A quantum dot of 21 unit cubes in four layers

Layer 1:
· · · · · ·
· · · · · ·
· · · · · A
· · · · · ·
· · · · · ·

Layer 2:
· · · B C ·
· · · D · ·
E · · F G H
I J K L · ·
· M N O · ·

Layer 3:
· · · · · ·
· · · · · ·
· · · · · ·
· · P Q · ·
· · · R · ·

Layer 4:
· · · · · ·
· · · · · ·
· · · · · ·
· · S T · ·
· · · U · ·

Layers are stacked along z, with x to the right and y up the page. Bound the lowest eigenvalue λ of the continuum −∇² in the union of A to U, with ψ = 0 on its surface. Is the seven-point finite-difference eigenvalue a bound here?

Bounds are rounded outwards (lower ones down, upper ones up). Gaps come from the printed bounds.

Enlarging the dot lowers λ, so the enclosing 6×5×4 box gives λ ≥ π²(1/36 + 1/25 + 1/16) ≥ 1.285. The ball of the same volume 21, with a radius just under 1.7115, lies lower too (Faber–Krahn), so λ ≥ π²/1.7115² ≥ 3.369. Along a wall-to-wall chord of length ℓ, the kinetic energy is at least π²/ℓ² per unit probability. Summed over the axis-parallel chords through a point, 1/ℓ² is 1/25 + 1/16 + 1/9 = 769/3600 in L; 1/25 + 1/9 + 1/9 = 59/225 in O; 1/16 + 1/9 + 1/4 = 61/144 in K; 1/9 + 1/4 + 1/4 = 11/18 in Q and T; 1/25 + 1/9 + 1 = 259/225 in F; 1/25 + 1/4 + 1 = 129/100 in B; and no less in A, C, D, E, G, H, I, J, M, N, P, R, S and U. So λ ≥ 769π²/3600 ≥ 2.108.

A plane section, which costs at least its own lowest level (certified separately), can replace two of the chords. Each cube then pays for its section and for the chord normal to it.

normal | sections and their lower bounds | a cheapest cube | λ ≥
x | BDFLOQRTU 3.47; KNPS 9.35; AH, EI, JM 12.33; C, G 19.73 | L: 3.47 + π²/16 | 4.08
y | IJKLPQST 3.47; MNORU 9.18; AFGH 9.35; BC 12.33; D, E 19.73 | L: 3.47 + π²/25 | 3.86
z | BCDEFGHIJKLMNO 3.40; PQR, STU 9.58; A 19.73 | K: 3.40 + π²/9 | 4.49

The inscribed 3×2×1 box JKLMNO gives λ ≤ 49π²/36 ≤ 13.44. A better trial state mixes the normalized ground states of four boxes, each extended by zero: u₁ on JKLMNO (3×2×1, level 13.44), u₂ on KLPQST (2×1×3, level 13.44), u₃ on LOQRTU (1×2×3, level 13.44) and u₄ on IJKL (4×1×1, level 20.36). Where they overlap, (∫uᵢuⱼ, ∫∇uᵢ·∇uⱼ) is (0.174, 0.812) for u₁u₂; (0.128, 0.598) for u₁u₃; (0.535, 6.92) for u₁u₄; (0.360, 2.18) for u₂u₃; (0.215, 2.48) for u₂u₄; (0.0517, 0.215) for u₃u₄. These are rounded to the safe side, and ψ = 8u₁ + 10u₂ + 9u₃ − u₄ has ∫ψ² ≥ 343.2814 and ∫|∇ψ|² ≤ 3757.402, so λ ≤ 10.95.

Hersch's method gives each shared face its own number p, and adds p∫ψ² over that face to the energy on one side and −p∫ψ² on the other, which changes nothing in total. Each cube then separates into intervals with these Robin coefficients at their ends (∞ at walls), and λ is at least the lowest cube's level. The table gives each interval's two coefficients and its ground state, with rounded constants and coordinates measured within the cube, and adds up the exact levels, each rounded down.

cube | x ends: ground state | y | z | level ≥
A | (∞, ∞): sin(πx) | (∞, ∞): sin(πy) | (∞, −3.3): sinh(3.29z) | 9.86 + 9.86 − 10.83 = 8.89
B | (∞, 3.3): sin(2.49x) | (−2.7, ∞): sinh(2.67(1−y)) | (∞, ∞): sin(πz) | 6.22 − 7.16 + 9.86 = 8.92
C | (−3.3, ∞): sinh(3.29(1−x)) | (∞, ∞): sin(πy) | (∞, ∞): sin(πz) | −10.83 + 9.86 + 9.86 = 8.89
D | (∞, ∞): sin(πx) | (−3.3, 2.7): cosh(3.30(1−y) + 1.2) | (∞, ∞): sin(πz) | 9.86 − 10.90 + 9.86 = 8.82
E | (∞, ∞): sin(πx) | (−3.3, ∞): sinh(3.29(1−y)) | (∞, ∞): sin(πz) | 9.86 − 10.83 + 9.86 = 8.89
F | (∞, 3.3): sin(2.49x) | (−2.7, 3.3): sinh(2.70(1−y) + 1.1) | (∞, ∞): sin(πz) | 6.22 − 7.28 + 9.86 = 8.80
G | (−3.3, 2.7): cosh(3.30(1−x) + 1.2) | (∞, ∞): sin(πy) | (∞, ∞): sin(πz) | −10.90 + 9.86 + 9.86 = 8.82
H | (−2.7, ∞): sinh(2.67(1−x)) | (∞, ∞): sin(πy) | (3.3, ∞): sin(2.49(1−z)) | −7.16 + 9.86 + 6.22 = 8.92
I | (∞, −2.7): sinh(2.67x) | (∞, 3.3): sin(2.49y) | (∞, ∞): sin(πz) | −7.16 + 6.22 + 9.86 = 8.92
J | (2.7, −2.2): sinh(2.19x + 1.1) | (0.7, ∞): sin(1.92(1−y)) | (∞, ∞): sin(πz) | −4.82 + 3.68 + 9.86 = 8.72
K | (2.2, −0.6): sin(0.426x + 0.19) | (1.2, ∞): sin(2.09(1−y)) | (∞, 1): sin(2.03z) | 0.18 + 4.37 + 4.11 = 8.66
L | (0.6, ∞): sin(1.88(1−x)) | (0.5, 2.7): sin(1.42(1−y) + 0.49) | (∞, 0.4): sin(1.79z) | 3.53 + 2.02 + 3.20 = 8.75
M | (∞, −1.5): sinh(1.29x) | (∞, −0.7): sin(0.921y) | (∞, ∞): sin(πz) | −1.66 + 0.84 + 9.86 = 9.04
N | (1.5, −0.8): sinh(0.638x + 0.45) | (∞, −1.2): sinh(0.790y) | (∞, ∞): sin(πz) | −0.41 − 0.63 + 9.86 = 8.82
O | (0.8, ∞): sin(1.96(1−x)) | (∞, −0.5): sin(1.17y) | (∞, 0.7): sin(1.92z) | 3.83 + 1.35 + 3.68 = 8.86
P | (∞, −1): x | (∞, ∞): sin(πy) | (−1, 1): exp(−z) | 9.86 − 1.00 = 8.86
Q | (1, ∞): sin(2.03(1−x)) | (1.2, ∞): sin(2.09(1−y)) | (−0.4, 1.1): sin(0.459(1−z) + 0.39) | 4.11 + 4.37 + 0.21 = 8.69
R | (∞, ∞): sin(πx) | (∞, −1.2): sinh(0.790y) | (−0.7, 1): sinh(0.604(1−z) + 0.70) | 9.86 − 0.63 − 0.37 = 8.86
S | (∞, −1.3): sinh(0.978x) | (∞, ∞): sin(πy) | (−1, ∞): (1−z) | −0.96 + 9.86 = 8.90
T | (1.3, ∞): sin(2.12(1−x)) | (1.3, ∞): sin(2.12(1−y)) | (−1.1, ∞): sinh(0.553(1−z)) | 4.49 + 4.49 − 0.31 = 8.67
U | (∞, ∞): sin(πx) | (∞, −1.3): sinh(0.978y) | (−1, ∞): (1−z) | 9.86 − 0.96 = 8.90

Hence λ ≥ 8.66, set by K, which beats the planes' 4.49. Subdividing tightens this. Each row below uses the optimal p on its grid for the lower bound, and Rayleigh–Ritz with piecewise triquadratic functions for the upper one. Graded parts grow as 1:3:5 from both ends.

parts per side | numbers p | functions | lower | upper | gap/upper | time
1 | 26 | 53 | 8.77 | 10.04 | 13% | 10 ms
2 equal | 356 | 819 | 9.03 | 9.79 | 7.8% | 70 ms
4 equal | 3440 | 8519 | 9.33 | 9.70 | 3.8% | 0.8 s
4 graded | 3440 | 8519 | 9.43 | 9.68 | 2.6% | 0.9 s
6 graded | 12276 | 31163 | 9.53 | 9.66 | 1.3% | 7.0 s

On a box, the seven-point Laplacian always underestimates λ. On this region it gives, in floating point:

spacing | inner points | eigenvalue | verdict
1/2 | 53 | 9.65 | inside the enclosure
1/3 | 284 | 9.87 | too high
1/4 | 819 | 9.87 | too high
1/6 | 3305 | 9.82 | too high
1/8 | 8519 | 9.78 | too high

So it is not a lower bound here.